Dipole sum rules for the m = 0 state of planar hydrogen with flux 1/3, and the bounds that they give

In atomic units and the continuum, H = −½∇² − 1/r in the plane, with an Aharonov–Bohm flux at the origin that shifts each angular momentum m to m + 1/3 (with solutions regular there), and ψ is its nodeless state with m = 0, of energy E = −18/25. The operator W = x + iy raises its angular momentum by 1. Let w be the weights of the normalized Wψ on the levels of H, continuum included, and ω their energies above E, in units of 2|E|. From the sums t_k = Σw/ωᵏ, bound the weight C in the continuum; and the weight w₁ of the lowest line. Bounds are rounded outwards. Widths are taken from the printed bounds; other table entries, intermediate steps and diagnostics use unrounded values.

With s = 6r/5, the reduced radial function of Wψ is g = s^(11/6) e⁻ˢ, with the moments ⟨s⁻²⟩ = 9/22, ⟨s⁻¹⟩ = 6/11, ⟨s⟩ = 7/3, ⟨s²⟩ = 119/18 and ⟨s³⟩ = 595/27. In its channel, K = (H − E)/(2|E|) acts as K sʲg = [(j + 1)sʲ⁻¹ − ½j(j + 8/3)sʲ⁻²]g. Its lowest levels are ω₁ = ½(1 − (5/11)²) = 48/121 and ω₂ = ½(1 − (5/17)²) = 132/289, and the continuum starts at ½. Since Kg = g/s, t₋₁ = 6/11 and t₋₂ = 9/22.

Inverse powers stay polynomial (Dalgarno–Lewis). Matching from the top power down gives K⁻¹g = (11/12 + s/2)g, K⁻²g = (671/432 + 61s/72 + s²/6)g and K⁻³g = (48785/15552 + 4435s/2592 + 173s²/432 + s³/24)g. So t₁ = 11/12 + 7/6 = 25/12, t₂ = ‖K⁻¹g‖²/‖g‖² = 121/144 + 77/36 + 119/72 = 667/144, and likewise t₃ = 18481/1728, t₄ = 174817/6912 and t₅ = 45369491/746496. All sums to t₁₈ take 30 ms in exact arithmetic. They are moments in u = 1/ω, which lies between 0 and 121/48. Gauss's rule with k free nodes matches 2k moments, and Radau's, with one more node fixed, matches 2k + 1. If a function's next derivative keeps one sign, so does the error of either.

The continuum is u ≤ 2. Under the weights w, u has mean 25/12 and variance 667/144 − (25/12)² = 7/24. By Cantelli, C ≤ (7/24)/(7/24 + (1/12)²) = 42/43 ≈ 0.9768. With k = 2, the rule that has a node at 2 puts the rounded weights 0.1424 at 0.9297, 0.4476 at 2.000 and 0.4100 at 2.575 (a node may lie outside the spectrum). Its weight below 2, without and with that node, encloses C (Chebyshev–Markov–Stieltjes). The width is that node's weight.
k | last sum used | lower | upper | width/C
1 | t₂ | 0 | 0.977 | 271%
2 | t₄ | 0.142 | 0.591 | 125%
3 | t₆ | 0.219 | 0.495 | 77%
4 | t₈ | 0.232 | 0.489 | 71%
5 | t₁₀ | 0.239 | 0.485 | 68%
6 | t₁₂ | 0.267 | 0.452 | 51%
The closed-form spectrum gives C = 0.360190 to six digits (uncertified).

Under the weights w, u has mean 25/12 and variance 667/144 − (25/12)² = 7/24. Cantelli's inequality limits the line at u₁ = 121/48 to w₁ ≤ (7/24)/(7/24 + (7/16)²) = 32/53 ≈ 0.6038. Every other state has u ≤ u₂ = 289/132, where u(u − u₂) ≤ 0. So w₁ ≥ (t₂ − u₂t₁)/(u₁(u₁ − u₂)) = (7/99)/(1925/2304) = 256/3025 ≈ 0.08462. Higher rungs use the best p(u)² of degree 2k from above, and u(u − u₂)p(u)² from below.
k | last sum used | lower | upper | width/w₁
1 | t₂ | 0.084 | 0.604 | 105%
2 | t₄ | 0.446 | 0.522 | 15%
3 | t₆ | 0.485 | 0.501 | 3.2%
4 | t₈ | 0.4916 | 0.4947 | 0.63%
5 | t₁₀ | 0.49276 | 0.49339 | 0.13%
6 | t₁₂ | 0.49296 | 0.49309 | 0.026%
The closed-form spectrum gives w₁ = 0.493007 to six digits (uncertified).